Thermal magnetization of the spin-½ Heisenberg antiferromagnet in a field on the chain at T = 6

The infinite chain has a site at each integer. Bonds join sites that differ by 1. Each site has Pauli matrices σ = (X, Y, Z), and H is the sum of σᵢ·σⱼ over bonds and −4 Zᵢ over sites. Bound ⟨Z₁⟩, where spin 1 is on the site at 0, in any equilibrium state at temperature T = 6 that has all of H's symmetries.

Bounds are rounded outwards (lower ones down, upper ones up), unless marked "about". Gaps come from the printed numbers.

In equilibrium no local operator a can lower the free energy, which gives the energy–entropy balance ⟨a†[H,a]⟩/T ≥ ⟨a†a⟩ ln(⟨a†a⟩/⟨aa†⟩). The right side is convex, and so at least its tangent (1 + t)⟨a†a⟩ − c⟨aa†⟩ whenever c ≥ eᵗ.

Let spins 2, 3 and 4 be those at positions 1, −1 and 2. Then [H, X₁] = −2iZ₁Y₂ − 2iZ₁Y₃ + 2iY₁Z₂ + 2iY₁Z₃ − 8iY₁ and [H, Z₁] = −2iY₁X₂ − 2iY₁X₃ + 2iX₁Y₂ + 2iX₁Y₃, and so on. Symmetry, with complex conjugation, reduces the averages needed below to m₁ = ⟨Z₁⟩, m₂ = ⟨X₁X₂⟩, m₃ = ⟨Z₁Z₂⟩, m₄ = ⟨X₂X₃⟩, m₅ = ⟨Z₁Z₂Z₃⟩, m₆ = ⟨Z₂Z₃⟩, m₇ = ⟨X₁X₂Z₃⟩ and m₈ = ⟨Z₁X₂X₃⟩. Each inequality is scaled to whole numbers.

For a lower bound:
a = X₂ + iY₂ − X₁Z₂ − iY₁Z₂ has ⟨a†a⟩ = 4 − 4m₁ − 4m₂, ⟨aa†⟩ = 4 + 4m₁ + 4m₂ and ⟨a†[H,a]⟩ = −24 + 40m₁ − 16m₃ + 8m₄, and with t = −1/4, c = 11/14 gives −81 + 269m₁ + 129m₂ − 56m₃ + 28m₄ ≥ 0.
a = X₂ + iY₂ + Z₁X₂ + iZ₁Y₂ has ⟨a†a⟩ = 4 − 4m₃, ⟨aa†⟩ = 4 + 8m₁ + 4m₃ and ⟨a†[H,a]⟩ = −24 + 8m₁ − 32m₂ + 16m₃ − 8m₅ + 8m₆, and with t = −1/2, c = 5/8 gives −21 + 38m₁ − 32m₂ + 43m₃ − 8m₅ + 8m₆ ≥ 0.
a = X₁X₂ + iX₁Y₂ + iY₁X₂ − Y₁Y₂ has ⟨a†a⟩ = 4 − 8m₁ + 4m₃, ⟨aa†⟩ = 4 + 8m₁ + 4m₃ and ⟨a†[H,a]⟩ = −64 + 144m₁ − 16m₂ − 80m₃ + 16m₅ − 16m₆ + 16m₇, and with t = −2, c = 1/7 gives −16 + 45m₁ − 7m₂ − 23m₃ + 7m₅ − 7m₆ + 7m₇ ≥ 0.
Added with weights 3, 10, 11, these make −629 + 1682m₁ − 10m₂ + 9m₃ + 84m₄ − 3m₅ + 3m₆ + 77m₇ ≥ 0. As no m exceeds 1 in size, m₁ ≥ 443/1682, about 0.263.

For an upper bound:
a = X₂ − iY₂ − X₁ + iY₁ has ⟨a†a⟩ = 4 + 4m₁ − 4m₂, ⟨aa†⟩ = 4 − 4m₁ − 4m₂ and ⟨a†[H,a]⟩ = 32 + 8m₁ − 56m₂ − 24m₃ + 8m₇ − 8m₈, and with t = 1, c = 11/4 gives 25 − 53m₁ − 37m₂ − 12m₃ + 4m₇ − 4m₈ ≥ 0.
a = X₂ − iY₂ + X₁ − iY₁ has ⟨a†a⟩ = 4 + 4m₁ + 4m₂, ⟨aa†⟩ = 4 − 4m₁ + 4m₂ and ⟨a†[H,a]⟩ = 32 + 24m₁ + 24m₂ − 8m₃ − 8m₇ + 8m₈, and with t = 3/2, c = 9/2 gives 10 − 18m₁ + 9m₂ − m₃ − m₇ + m₈ ≥ 0.
a = X₂ − iY₂ − Z₁X₂ + iZ₁Y₂ has ⟨a†a⟩ = 4 − 4m₃, ⟨aa†⟩ = 4 − 8m₁ + 4m₃ and ⟨a†[H,a]⟩ = 40 − 8m₁ − 32m₂ − 48m₃ + 8m₅ + 8m₆, and with t = 2, c = 15/2 gives 37 − 92m₁ − 8m₂ + 51m₃ + 2m₅ + 2m₆ ≥ 0.
Added with weights 3, 13, 1, these make 242 − 485m₁ − 2m₂ + 2m₃ + 2m₅ + 2m₆ − m₇ + m₈ ≥ 0. As no m exceeds 1 in size, m₁ ≤ 252/485, about 0.520.

Imposing this for every a on k connected sites, at 12 equally spaced t up to ±1.375, with stationarity and positive density matrices on k + 1 sites, is a semidefinite program. Gaps are relative to a 14-site cluster's uncertified 0.44.
k | shapes of k sites | unknown averages | m₁ ≥ | m₁ ≤ | gap | time
1 | 1 | 3 | −0.002 | 0.554 | 126% | 0.2 s
2 | 1 | 8 | 0.381 | 0.489 | 25% | 0.08 s
3 | 1 | 23 | 0.407 | 0.469 | 14% | 0.6 s
4 | 1 | 71 | 0.418 | 0.459 | 9.3% | 30 s

At k = 3, the range is [−1.000, 1.000] without the balance inequalities, [0.407, 0.690] with only the negative t, [0.317, 0.469] with only the positive t, and [0.404, 0.471] with four t up to ±1.125. Leaving out stationarity changes neither end by as much as 0.001. At other temperatures, with the t spaced to suit, it is [0.148, 0.155] at T = 24, [0.262, 0.283] at T = 12, [0.535, 0.664] at T = 3 and [0.610, 0.814] at T = 3/2.